Testing a trial state with one node for a three-term power-law potential in three dimensions

A particle in three dimensions has H = −∇² + V with V = r⁴/4 − r²/4 − 2/r (ħ²/2m = 1). E₀ < E₁ < … are its levels among radial states. Here ∇²ψ = ψ″ + 2ψ′/r, with weight r². The state ψ = (r − 5/6)φ with φ = √r·e^(−2r) has as many nodes as the eigenfunction of E₁, and mean energy C. Prove or refute the claim E₁ ≤ C.

Bounds are rounded outwards (lower ones down, upper ones up), and C is rounded towards E₁. Gaps and percentages come from the rounded numbers as printed.

The variational principle covers the trial state only if it is orthogonal to the exact lowest state. Here ψ′/φ = −2r + 19/6 − 5/(12r). Averaging over the normalized φ², ⟨rⁿ⁺¹⟩/⟨rⁿ⟩ = (n + 4)/4, so ⟨1/r²⟩ = 8/3, ⟨1/r⟩ = 4/3, ⟨r⟩ = 1, ⟨r²⟩ = 5/4, ⟨r³⟩ = 15/8, ⟨r⁴⟩ = 105/32, ⟨r⁵⟩ = 105/16 and ⟨r⁶⟩ = 945/64. Then
  norm = ⟨r² − 5r/3 + 25/36⟩ = 5/4 − 5/3 + 25/36 = 5/18
  kinetic = ⟨4r² − 38r/3 + 421/36 − 95/(36r) + 25/(144r²)⟩ = 5 − 38/3 + 421/36 − 95/27 + 25/54 = 35/36
  potential = ⟨r⁶/4 − 5r⁵/12 − 11r⁴/144 + 5r³/12 − 25r²/144 − 2r + 10/3 − 25/(18r)⟩ = 945/256 − 175/64 − 385/1536 + 25/32 − 125/576 − 2 + 10/3 − 50/27 = 10397/13824
so C = (35/36 + 10397/13824)/(5/18) = 23837/3840 > 6.20.

Let ξ = P exp(−∫W dr) have one node. States that vanish at ξ's node form a subspace of codimension one, on which Barta's argument works on each side, so E₁ ≥ inf U with U = Hξ/ξ = V + div W − W² + (2WP′ − ∇²P)/P and div W = W′ + 2W/r. W is chosen to cancel the pole, and primes mean d/dr. Take P = r − 1 and W = r²/6 + 5r/6. Then
  2WP′ − ∇²P = r²/3 + 5r/3 − 2/r = (r/3 + 2 + 2/r)(r − 1)
  V + div W − W² = 2r⁴/9 − 5r³/18 − 17r²/18 + 2r/3 + 5/2 − 2/r
  U = 2r⁴/9 − 5r³/18 − 17r²/18 + r + 9/2
  U − 59/15 = 2r⁴/9 − 5r³/18 − 17r²/18 + r + 17/30 = r(r − 7/4)²(2r/9 + 1/2) + (1/8)(r − 17/8)² + 17/7680 ≥ 0
so E₁ ≥ 59/15 > 3.93.

A second Ritz value is always an upper bound. Take φ = r^(3/2) e^(−3r) and the orthogonal χ = (r − 1)φ. Matrix elements are taken as (g, Hh) = ∫(g′h′ + Vgh). Averaging over the normalized φ², ⟨rⁿ⁺¹⟩/⟨rⁿ⟩ = (n + 6)/6, so ⟨1/r²⟩ = 9/5, ⟨1/r⟩ = 6/5, ⟨r⟩ = 1, ⟨r²⟩ = 7/6, ⟨r³⟩ = 14/9, ⟨r⁴⟩ = 7/3, ⟨r⁵⟩ = 35/9 and ⟨r⁶⟩ = 385/54. Then
  (φ, Hφ) = ⟨r⁴/4 − r²/4 + 9 − 11/r + 9/(4r²)⟩ = 7/12 − 7/24 + 9 − 66/5 + 81/20 = 17/120
  (φ, Hχ) = ⟨r⁵/4 − r⁴/4 − r³/4 + r²/4 + 9r − 23 + 59/(4r) − 9/(4r²)⟩ = 35/36 − 7/12 − 7/18 + 7/24 + 9 − 23 + 177/10 − 81/20 = −7/120
  (χ, Hχ) = ⟨r⁶/4 − r⁵/2 + r³/2 + 35r²/4 − 35r + 173/4 − 37/(2r) + 9/(4r²)⟩ = 385/216 − 35/18 + 7/9 + 245/24 − 35 + 173/4 − 111/5 + 81/20 = 499/540
  ‖χ‖² = ⟨r² − 2r + 1⟩ = 7/6 − 2 + 1 = 1/6
The Ritz values solve (E − 17/120)(E − 499/90) = 49/2400, so E₀ ≤ 2047/720 − √((389/144)² + 49/2400) < 0.14 and E₁ ≤ 2047/720 + √((389/144)² + 49/2400) < 5.55. That is less than C, so the claim is true here.

So 3.93 ≤ E₁ ≤ 5.55, a gap of 34% of the spacing E₁ − E₀ (4.80). Numerically (uncertified) E₁ ≈ 4.364. On the same scale the lower bound misses it by 9.0%, and the upper by 25%.